BeB⁸⁺ at a bond length of 0.6, 5fσ state: a lower bound for an excited state, by cutting at its nodes

An electron moves around two fixed nuclei on the z axis: A, of charge 5, at z = −0.3, and B, of charge 4, at z = 0.3. The boron nucleus is A, not B. The electron's distances are a from A and b from B. In atomic units, without the constant Coulomb energy between A and B,
  H = −∇²/2 + V, with V = −5/a − 4/b.
Use the prolate spheroidal coordinates λ = 5(a + b)/3 and μ = 5(a − b)/3, and let p = λ² − μ², so that λ ≥ 1, −1 ≤ μ ≤ 1 and V = 10μ/(3p) − 30λ/p. The eigenfunctions with angular momentum 0 about the axis can be taken to be a function of λ times a function of μ. E is the energy of the one with one node in λ and three nodes in μ, named here by its united-atom limit. Numerically, E ≈ −1.65187 (computed). The task is to prove E ≥ −1.654 without a basis set.

On functions of λ and μ, 0.18p(H + 1.654) acts as the sum of
  L = −(λ² − 1)∂²/∂λ² − 2λ∂/∂λ + 0.29772λ² − 5.4λ and
  M = −(1 − μ²)∂²/∂μ² + 2μ∂/∂μ + 0.6μ − 0.29772μ².
Let F be L's eigenvalue with one node, and G be M's with three nodes. If −1.654 is replaced by a higher energy, F + G falls, because p > 0, and it vanishes at E. So the claim is that F + G ≥ 0. Numerically F ≈ −11.8308 and G ≈ 11.8521, so the two lower bounds can afford to lose 0.0213 between them.

To bound an eigenvalue with n nodes, cut the range at any n points. Vanishing there is n conditions, so by the min–max principle the eigenvalue is at least the lowest of the pieces' own lowest eigenvalues, for functions that vanish at the cuts. Nothing is lost if the cuts are at the true nodes. By Barta's inequality, a piece's lowest eigenvalue is at least the infimum of w = Lφ/φ, or Mφ/φ, for any smooth φ that is positive inside it. Take φ to be exp(−S) times a factor that vanishes at the cuts, with separate coefficients in S on each piece. Each round works on one variable, and first tries moving its cuts, if any are free to move. If there are none, or that wins back too little of the loss, it adds a term instead. The terms to try are drawn at random from a short list, with some constants sized from the computed mean of λ on its outermost piece. They are judged by the total over the pieces, since moving the cuts can share out a gain. Optimized values are only computed. The losses come from the printed numbers, as does the final percentage, which is rounded up.

A hydrogen-like 5f orbital with this energy has its radial node at r ≈ 2.20. At that distance from the axis in the midplane, λ = √(1 + 100r²/9), so first cut at λ = 7.4.
On 1 ≤ λ ≤ 7.4, with φ = (7.4 − λ) exp(−αλ),
  w = −α²(λ² − 1) + (2α − 5.4)λ + 0.29772λ² − 2α(λ² − 1)/(7.4 − λ) + 2λ/(7.4 − λ).
The best choice is α ≈ −0.115, for which inf w ≈ −14.9.
On λ ≥ 7.4, with φ = (λ − 7.4) exp(−αλ),
  w = −α²(λ² − 1) + (2α − 5.4)λ + 0.29772λ² + 2α(λ² − 1)/(λ − 7.4) − 2λ/(λ − 7.4).
The best choice is α ≈ 0.299, for which inf w ≈ −14.2.

First cut μ at the nodes of the united atom's spherical harmonic, μ = −0.77, 0 and 0.77.
On −1 ≤ μ ≤ −0.77, with φ = (−0.77 − μ) exp(−αμ),
  w = −α²(1 − μ²) + (0.6 − 2α)μ − 0.29772μ² − 2α(1 − μ²)/(−0.77 − μ) − 2μ/(−0.77 − μ).
The best choice is α ≈ 1.56, for which inf w ≈ 10.74.
On −0.77 ≤ μ ≤ 0, with φ = −μ(0.77 + μ) exp(−αμ),
  w = −α²(1 − μ²) + (0.6 − 2α)μ − 0.29772μ² + (−2 + 1.54μ + 6μ²)/(μ(0.77 + μ)) − 2α(1 − μ²)(−0.77 − 2μ)/(μ(0.77 + μ)).
The best choice is α ≈ 0.808, for which inf w ≈ 11.27.
On 0 ≤ μ ≤ 0.77, with φ = μ(0.77 − μ) exp(−αμ),
  w = −α²(1 − μ²) + (0.6 − 2α)μ − 0.29772μ² − (−2 − 1.54μ + 6μ²)/(μ(0.77 − μ)) + 2α(1 − μ²)(0.77 − 2μ)/(μ(0.77 − μ)).
The best choice is α ≈ −0.765, for which inf w ≈ 11.76.
On 0.77 ≤ μ ≤ 1, with φ = (μ − 0.77) exp(−αμ),
  w = −α²(1 − μ²) + (0.6 − 2α)μ − 0.29772μ² + 2α(1 − μ²)/(μ − 0.77) + 2μ/(μ − 0.77).
The best choice is α ≈ −1.53, for which inf w ≈ 11.87.

Round 1. The bounds lose 3.1 on F and 1.1 on G, so work on F. An attempt to move the cut gains little. The piece whose bound is furthest below its own computed level is λ ≥ 7.4, where the best S is about 0.3λ, for which w is 69.9, −5.9, −13.8, −7.5 and 50.1 at λ = 7.6, 8.8, 11.1, 16.8 and 28.2. Try another term in S:
  term | inf w on each piece
  1/(10 + λ) | −12.90, −11.43
  1/(1 + λ) | −12.34, −11.70
  ln(1 + λ) | −12.45, −11.45
  1/λ | −13.24, −11.90
  λ³ | −13.82, −14.16
On the unbounded piece, λ² or λ³ would send w to −∞, so neither is ever used there, and the last entry in such a row is just the old bound.
Keep ln(1 + λ), which has the highest total, so that S = αλ + β ln(1 + λ).

Round 2. The bounds lose 0.62 on F and 1.1 on G, so work on G. The lowest piece is −1 ≤ μ ≤ −0.77. A piece's level rises as it shrinks, so adjust the cuts numerically, towards equal bounds. Rounded, the new cuts are at μ = −0.782, −0.024 and 0.762, and inf w on the pieces is 11.43, 11.44, 11.44 and 11.45.

Round 3. The bounds lose 0.62 on F and 0.42 on G, so work on F. The lowest piece is 1 ≤ λ ≤ 7.4. A piece's level rises as it shrinks, so adjust the cut numerically, towards equal bounds. Rounded, the new cut is at λ = 7.2, and inf w on the pieces is −12.15 and −12.06.

Round 4. The bounds lose 0.32 on F and 0.42 on G, so work on G. An attempt to move the cuts gains little. The piece whose bound is furthest below its own computed level is −0.024 ≤ μ ≤ 0.762, where the best S is about −0.72μ, for which w is 30.84, 12.68, 11.45, 11.80 and 13.92 at μ = 0.02, 0.19, 0.37, 0.54 and 0.7. Try another term in S:
  term | inf w on each piece
  ln(1 + μ²) | 11.51, 11.96, 12.02, 11.53
  μ⁴ | 11.57, 11.61, 11.61, 11.59
  ln(2 + μ) | 11.57, 11.76, 12.01, 11.61
  ln(2 − μ) | 11.59, 11.97, 11.78, 11.59
Keep ln(1 + μ²), which has the highest total, so that S = αμ + β ln(1 + μ²).

Round 5. The bounds lose 0.32 on F and 0.34 on G, so work on G. The lowest piece is −1 ≤ μ ≤ −0.782. A piece's level rises as it shrinks, so adjust the cuts numerically, towards equal bounds. Rounded, the new cuts are at μ = −0.7866, −0.0251 and 0.767, and inf w on the pieces is 11.789, 11.792, 11.791 and 11.790.

Round 6. The bounds lose 0.32 on F and 0.063 on G, so work on F. An attempt to move the cut gains little. The piece whose bound is furthest below its own computed level is 1 ≤ λ ≤ 7.2, where the best S is about 0.6355λ − 4.05 ln(1 + λ), for which w is −9.08, −11.87, −12.11, −11.71 and −11.30 at λ = 1.3, 2.7, 4.1, 5.5 and 6.7. Try another term in S:
  term | inf w on each piece
  1/λ | −11.8275, −11.8562
  ln(λ) | −11.8447, −11.8509
  1/(1 + λ) | −11.8696, −11.8524
Keep 1/λ, which has the highest total, so that S = αλ + β ln(1 + λ) + γ/λ.

Round 7. The bounds lose 0.025 on F and 0.063 on G, so work on G. An attempt to move the cuts gains little. The piece whose bound is furthest below its own computed level is 0.767 ≤ μ ≤ 1, where the best S is about −10.9416μ + 9.4 ln(1 + μ²), for which w is 13.027, 12.391, 11.973, 11.796 and 11.869 at μ = 0.78, 0.83, 0.88, 0.93 and 0.98. Try another term in S:
  term | inf w on each piece
  μ⁴ | 11.879, 11.815, 11.804, 11.880
  μ³ | 11.880, 11.810, 11.800, 11.882
  1/(2 + μ) | 11.878, 11.814, 11.807, 11.882
  μ⁶ | 11.877, 11.813, 11.807, 11.877
Keep 1/(2 + μ), which has the highest total, so that S = αμ + β ln(1 + μ²) + γ/(2 + μ).

Round 8. The bounds lose 0.025 on F and 0.045 on G, so work on G. The lowest piece is −0.0251 ≤ μ ≤ 0.767. A piece's level rises as it shrinks, so adjust the cuts numerically, towards equal bounds. Rounded, the new cuts are at μ = −0.78601, −0.02507 and 0.76623, and inf w on the pieces is 11.8404, 11.8407, 11.8406 and 11.8408.

Round 9. The bounds lose 0.025 on F and 0.012 on G, so work on F. The lowest piece is λ ≥ 7.2. A piece's level rises as it shrinks, so adjust the cut numerically, towards equal bounds. Rounded, the new cut is at λ = 7.206, and inf w on the pieces is −11.8365 and −11.8354.

The bounds are now about −11.8365 and 11.8404, whose sum is safely positive. So it is enough to prove F ≥ −11.838 and G ≥ 11.838. On each piece, try subsets of the terms, and keep the fewest that leave room for rounding. Round their coefficients one at a time, optimizing the rest again. With these rounded coefficients, each piece's inequality is one for a polynomial on an interval, and is proved by Bernstein subdivision:
  1 ≤ λ ≤ 7.206: φ = (7.206 − λ) exp(−S) with S = 0.5526λ − 3.064 ln(1 + λ) + 1.96/λ gives w ≥ −11.838
  λ ≥ 7.206: φ = (λ − 7.206) exp(−S) with S = 0.5456λ − 2.963 ln(1 + λ) + 2.23/λ gives w ≥ −11.838
  −1 ≤ μ ≤ −0.78601: φ = (−0.78601 − μ) exp(−S) with S = 7.195μ + 4.8 ln(1 + μ²) + 0.7/(2 + μ) gives w ≥ 11.838
  −0.78601 ≤ μ ≤ −0.02507: φ = (0.78601 + μ)(−0.02507 − μ) exp(−S) with S = 1.3504μ + 0.458 ln(1 + μ²) + 0.24/(2 + μ) gives w ≥ 11.838
  −0.02507 ≤ μ ≤ 0.76623: φ = (0.02507 + μ)(0.76623 − μ) exp(−S) with S = −0.3873μ + 0.19 ln(1 + μ²) + 3/(2 + μ) gives w ≥ 11.838
  0.76623 ≤ μ ≤ 1: φ = (μ − 0.76623) exp(−S) with S = −0.658μ + ln(1 + μ²) + 16.5/(2 + μ) gives w ≥ 11.838
Hence F + G ≥ 0, and E ≥ −1.654, which is within 0.13% of the computed E.